A local average in the Ising antiferromagnet in a field on a two-dimensional net with coordination 4

The infinite net has sites A, B, C and D in each cell (x,y). The bonds are A–B, A–C, A–C(0,−1), A–D(0,−1), B–C, B–D(1,0), B–D(1,−1), C–D and their translates, where a bare letter means cell 0. Each site has a spin + or −, and δᵢⱼ is 1 for equal spins and 0 otherwise, while uᵢ is 1 for + and 0 for −. The Boltzmann weight has a factor (1/2)^δᵢⱼ for each bond and 5^uᵢ for each site. Up to a shift of the energy's zero, that is H = −ΣJσᵢσⱼ − hΣσᵢ with βJ = −0.347 and βh = 0.805. Bound ⟨uᵢ⟩ on site B, averaged over the lattice's symmetries, in any periodic Gibbs state.

Bounds are rounded outwards (lower ones down, upper ones up), and the gaps between them come from the printed numbers.

Averaging over lattice symmetries keeps a state Gibbs. In a Gibbs state any finite set of free sites has Boltzmann probabilities given its boundary (the Dobrushin–Lanford–Ruelle equations), but the boundary's distribution is unknown. So any quantity's average lies between its least and greatest conditional mean, and terms that average to zero by symmetry may be added to it first. The tables give these conditional means, with one boundary state for each distinct row of means, and in each ⟨X⟩ is the wanted average.

Let site 0 = B be free, with the boundary 1 = A, 2 = C, 3 = D(1,0), 4 = D(1,−1). Take X = u₀ and Y = (u₃ + u₄)/2. By symmetry ⟨X⟩ = ⟨Y⟩.
boundary | odds +:− | X | Y | X − (3/8)(X − Y) | X − (1/5)(X − Y)
++++ | 5:16 | 5/21 | 1 | 0.524 | 0.390
+++− | 5:4 | 5/9 | 1/2 | 0.535 | 0.544
++−− | 5:1 | 5/6 | 0 | 25/48 | 0.667
+−++ | 5:4 | 5/9 | 1 | 0.722 | 0.644
+−+− | 5:1 | 5/6 | 1/2 | 0.708 | 0.767
+−−− | 20:1 | 20/21 | 0 | 0.595 | 0.762
−−++ | 5:1 | 5/6 | 1 | 0.896 | 13/15
−−+− | 20:1 | 20/21 | 1/2 | 0.783 | 0.862
−−−− | 80:1 | 80/81 | 0 | 0.617 | 0.790
X − (3/8)(X − Y) is least at ++−−, so ⟨X⟩ ≥ 25/48. X − (1/5)(X − Y) is greatest at −−++, so ⟨X⟩ ≤ 13/15.

Let sites 0 = A and 1 = B be free, with the boundary 2 = C, 3 = C(0,−1), 4 = D(0,−1), 5 = D(1,0), 6 = D(1,−1). Take X = u₁, Y = (u₄ + u₅ + u₆)/3 and V = u₄. By symmetry ⟨X⟩ = ⟨Y⟩ and ⟨X⟩ = ⟨V⟩.
boundary | odds ++:+−:−+:−− | X | Y | V | X − (14/25)(X − Y) + (11/49)(X − V) | X − (12/25)(X − Y) + (2/11)(X − V)
+++++ | 25:80:80:64 | 35/83 | 1 | 1 | 0.616 | 0.594
++++− | 25:20:80:16 | 35/47 | 2/3 | 1 | 0.644 | 0.661
+++−− | 25:5:80:4 | 35/38 | 1/3 | 1 | 0.574 | 0.625
++−++ | 25:80:20:16 | 15/47 | 2/3 | 0 | 0.585 | 0.544
++−+− | 25:20:20:4 | 15/23 | 1/3 | 0 | 0.620 | 0.618
++−−− | 25:5:20:1 | 15/17 | 0 | 0 | 0.586 | 0.619
+−+++ | 25:80:20:16 | 15/47 | 1 | 1 | 0.54758 | 0.522
+−++− | 25:20:20:4 | 15/23 | 2/3 | 1 | 0.582 | 0.596
+−+−− | 25:5:20:1 | 15/17 | 1/3 | 1 | 0.548 | 0.597
+−−++ | 25:80:5:4 | 5/19 | 2/3 | 0 | 0.548 | 0.505
+−−+− | 25:20:5:1 | 10/17 | 1/3 | 0 | 0.578 | 0.573
+−−−− | 100:20:20:1 | 40/47 | 0 | 0 | 0.566 | 0.597
−++++ | 25:20:20:4 | 15/23 | 1 | 1 | 0.769 | 0.756
−+++− | 25:5:20:1 | 15/17 | 2/3 | 1 | 0.735 | 3541/4675
−++−− | 100:5:80:1 | 30/31 | 1/3 | 1 | 0.605 | 0.657
−+−++ | 25:20:5:1 | 10/17 | 2/3 | 0 | 0.764 | 0.733
−+−+− | 100:20:20:1 | 40/47 | 1/3 | 0 | 0.752 | 0.757
−+−−− | 400:20:80:1 | 160/167 | 0 | 0 | 0.637 | 0.672
−−+++ | 25:20:5:1 | 10/17 | 1 | 1 | 0.726 | 0.711
−−++− | 100:20:20:1 | 40/47 | 2/3 | 1 | 0.714 | 0.735
−−+−− | 400:20:80:1 | 160/167 | 1/3 | 1 | 0.599 | 0.651
−−−++ | 100:80:5:1 | 35/62 | 2/3 | 0 | 0.748 | 0.716
−−−+− | 400:80:20:1 | 140/167 | 1/3 | 0 | 0.744 | 0.748
−−−−− | 1600:80:80:1 | 560/587 | 0 | 0 | 0.634 | 0.670
X − (14/25)(X − Y) + (11/49)(X − V) is least at +−+++, so ⟨X⟩ ≥ 0.5475. X − (12/25)(X − Y) + (2/11)(X − V) is greatest at −+++−, so ⟨X⟩ ≤ 3541/4675.

Let sites 0 = D(0,−1), 1 = A and 2 = B be free, with the boundary 3 = B(−1,−1), 4 = B(−1,0), 5 = C(0,−1), 6 = C, 7 = D(1,0), 8 = D(1,−1). Take X = (u₀ + u₂)/2, Y = (u₃ + u₄ + u₇ + u₈)/4, V = u₁ and W = (u₅ + u₆)/2. By symmetry ⟨X⟩ = ⟨Y⟩ and ⟨V⟩ = ⟨W⟩.
boundary | X | Y | V | W | X − (9/25)(X − Y) − (1/405)(V − W) | X − (3/8)(X − Y) − (1/15)(V − W)
++++++ | 0.356 | 1 | 245/389 | 1 | 0.589 | 0.622
+++++− | 325/603 | 3/4 | 35/67 | 1 | 0.616 | 0.650
++++−− | 55/84 | 1/2 | 5/11 | 1 | 0.600 | 0.633
+++−++ | 175/387 | 1 | 35/43 | 1/2 | 0.649 | 0.637
+++−+− | 160/273 | 3/4 | 10/13 | 1/2 | 0.644 | 0.630
+++−−− | 625/978 | 1/2 | 245/326 | 1/2 | 0.58838 | 0.570
++−++− | 115/183 | 3/4 | 45/61 | 1/2 | 0.672 | 0.658
++−+−− | 25/33 | 1/2 | 15/22 | 1/2 | 0.664 | 0.649
++−−++ | 85/147 | 1 | 45/49 | 0 | 0.728 | 0.675
++−−+− | 575/804 | 3/4 | 60/67 | 0 | 0.726 | 0.669
++−−−− | 0.772 | 1/2 | 70/79 | 0 | 0.672 | 0.611
+−+++− | 235/327 | 1/2 | 45/109 | 1 | 0.641 | 5893/8720
+−++−− | 425/516 | 1/4 | 15/43 | 1 | 0.619 | 0.652
+−+−−− | 385/477 | 1/4 | 35/53 | 1/2 | 0.606 | 0.588
+−−+−− | 340/387 | 1/4 | 80/129 | 1/2 | 0.652 | 0.635
+−−−+− | 0.849 | 1/2 | 320/369 | 0 | 0.721 | 0.660
+−−−−− | 0.904 | 1/4 | 160/187 | 0 | 0.666 | 0.602
−−++−− | 190/207 | 0 | 20/69 | 1 | 0.589 | 0.621
−−+−−− | 0.924 | 0 | 40/67 | 1/2 | 0.591 | 0.571
−−−−−− | 0.9579 | 0 | 0.8432 | 0 | 0.611 | 0.542
X − (9/25)(X − Y) − (1/405)(V − W) is least at +++−−−, so ⟨X⟩ ≥ 0.5883. X − (3/8)(X − Y) − (1/15)(V − W) is greatest at +−+++−, so ⟨X⟩ ≤ 5893/8720.

Using every such identity gives a linear program for the boundary states' probabilities. Each row below adds one set of free sites, which replaces any that it contains. Gaps are relative to |⟨uᵢ⟩ − 1/2|, the distance from random states, which is 0.140 at the last row's midpoint.
region added | unknowns | ⟨uᵢ⟩ ≥ | ⟨uᵢ⟩ ≤ | gap | time
each single site | 20 | 0.593 | 0.668 | 54% | 0.02 s
A, B | 32 | 0.608 | 0.663 | 39% | 0.02 s
C(0,−1), A | 52 | 0.616 | 0.655 | 28% | 0.03 s
D(1,−1), B | 88 | 0.625 | 0.653 | 20% | 0.04 s
D(0,−1), A, B | 92 | 0.628 | 0.650 | 16% | 0.04 s
A, B, C | 108 | 0.629 | 0.649 | 14% | 0.05 s
B(0,−1), C(0,−1), A, B | 148 | 0.632 | 0.646 | 10% | 0.09 s
D(0,−1), B(−1,0), A, C, D | 144 | 0.633 | 0.645 | 8.6% | 0.08 s
D(0,−1), B(−1,0), A, B, C, D | 136 | 0.6346 | 0.6433 | 6.2% | 0.08 s
D(0,−1), A, B, C, D, A(0,1), B(0,1) | 272 | 0.6365 | 0.6426 | 4.4% | 0.4 s

In row 9, the range is [0.3529, 0.9378] from one region and its own symmetries alone, [0.6102, 0.6551] with identities between single sites and [0.6341, 0.6439] with those between pairs. The largest shifts, in total variation, that each neighbour alone can cause in a site's distribution sum to as much as 4×20/63 ≈ 1.27, so Dobrushin's criterion does not apply. With the weight (1/2)^(δᵢⱼ) changed to w^(δᵢⱼ), row 9 gives [0.5287, 0.5743] at w = 1/5, [0.5730, 0.5993] at w = 1/3, [0.6995, 0.7010] at w = 2/3 and [0.7538, 0.7540] at w = 4/5.